A renormalized lower bound for the spin-1 XYZ chain with biquadratic exchange

Each site n ∈ ℤ has a spin Sₙ of length 1 (ħ = 1), and

H = Σₙ [−SˣₙSˣₙ₊₁ − 0.75 SʸₙSʸₙ₊₁ − 0.4 SᶻₙSᶻₙ₊₁ + (Sₙ·Sₙ₊₁)²].

Bound the ground-state energy per site, e, by consistent marginals that a matrix-product tensor compresses.

Bounds are rounded outwards (lower ones down, upper ones up). Gaps come from the printed numbers.

Take the matrix-product state with A(+) = [[8, −3], [3, 2]], A(0) = [[12, 0], [0, 5]] and A(−) = [[8, 3], [−3, 2]]. On the entries 11, 12, 22 of a symmetric M, its transfer map M → ΣAMAᵀ is [[272, 0, 18], [0, 74, 0], [18, 0, 33]], with leading eigenvalue (305 + √58417)/2 ≈ 273.35. Contracting with the fixed point [[0.930, 0], [0, 0.070]] (shown rounded) on both sides gives ⟨SˣₙSˣₙ₊₁⟩ = 0.9813, ⟨SʸₙSʸₙ₊₁⟩ = 0.0734, ⟨SᶻₙSᶻₙ₊₁⟩ = −0.0591 and ⟨(Sₙ·Sₙ₊₁)²⟩ = 1.0001, so e ≤ −0.0126. Bond dimension χ = 16 gives e ≤ −0.012987. The best product state found has 0.000000, which puts the correlation energy at about 0.012987. Gaps to −0.012987, in brackets below, are fractions of that.

Minimizing the energy over density matrices of a window whose left and right marginals agree gives e ≥ −0.072 on 2 sites (454%), −0.026 on 3 (100%), −0.0164 on 4 (26%) and −0.0141 on 5 (8.6%), the last in 1 s.

Beyond four sites, keep only ω = (1⊗W⊗1)ρ(1⊗W⊗1)ᵀ, of side 9χ², where W sends the inner spins to the product of their matrices: ++ → [[55, −30], [30, −5]], +0 → [[96, −15], [36, 10]], +− → [[73, 18], [18, 13]], 0+ → [[96, −36], [15, 10]], 00 → [[144, 0], [0, 25]], 0− → [[96, 36], [−15, 10]], −+ → [[73, −18], [−18, 13]], −0 → [[96, 15], [−36, 10]], −− → [[55, 30], [−30, −5]], and so on. If R and L multiply in one more spin's matrix on the right and on the left, the next length's ω′ ⪰ 0 has tr_right ω′ = (1⊗R)ω(1⊗R)ᵀ and tr_left ω′ = (L⊗1)ω(L⊗1)ᵀ. The state is also averaged over the rotation by π about z and the rotation by π about x, which the four-site ρ must respect. The true state meets all these conditions whatever the tensor, so each entry below is a lower bound on e. A column ends when it stalls, closes the gap or grows costly.

sites | side of ρ | the tensor above | a χ = 3 tensor with energy −0.012984
6 | 729 | −0.01337 (2.9%), 0.1 s | −0.01334 (2.7%), 1 s
8 | 6561 | −0.013074 (0.67%), 0.2 s | −0.013037 (0.39%), 3 s
12 | 3¹² | −0.013025 (0.29%), 0.4 s | −0.012991 (0.031%), 6 s
16 | 3¹⁶ | −0.013023 (0.28%), 0.6 s | −0.012989 (0.015%), 10 s
24 | 3²⁴ | −0.013023 (0.28%), 1 s | not run

Compression leaves a gap of 0.000002 at best in this table, 557 times smaller than the 0.001113 of five full sites. A random χ = 2 tensor gives −0.01345 (3.6%) on 12 sites. Altogether −0.012989 ≤ e ≤ −0.012987. The lower bound comes from the table's entry for 16 sites and χ = 3, and the upper from the state with χ = 16, by separate certificates that are not printed.

uncertified mean | optimum on 16 sites, χ = 3 | a trial state of large χ
SˣₙSˣₙ₊₁ | 0.9769 | 0.9769
SʸₙSʸₙ₊₁ | 0.0841 | 0.0841
SᶻₙSᶻₙ₊₁ | −0.0669 | −0.0669
(Sₙ·Sₙ₊₁)² | 1.0002 | 1.0002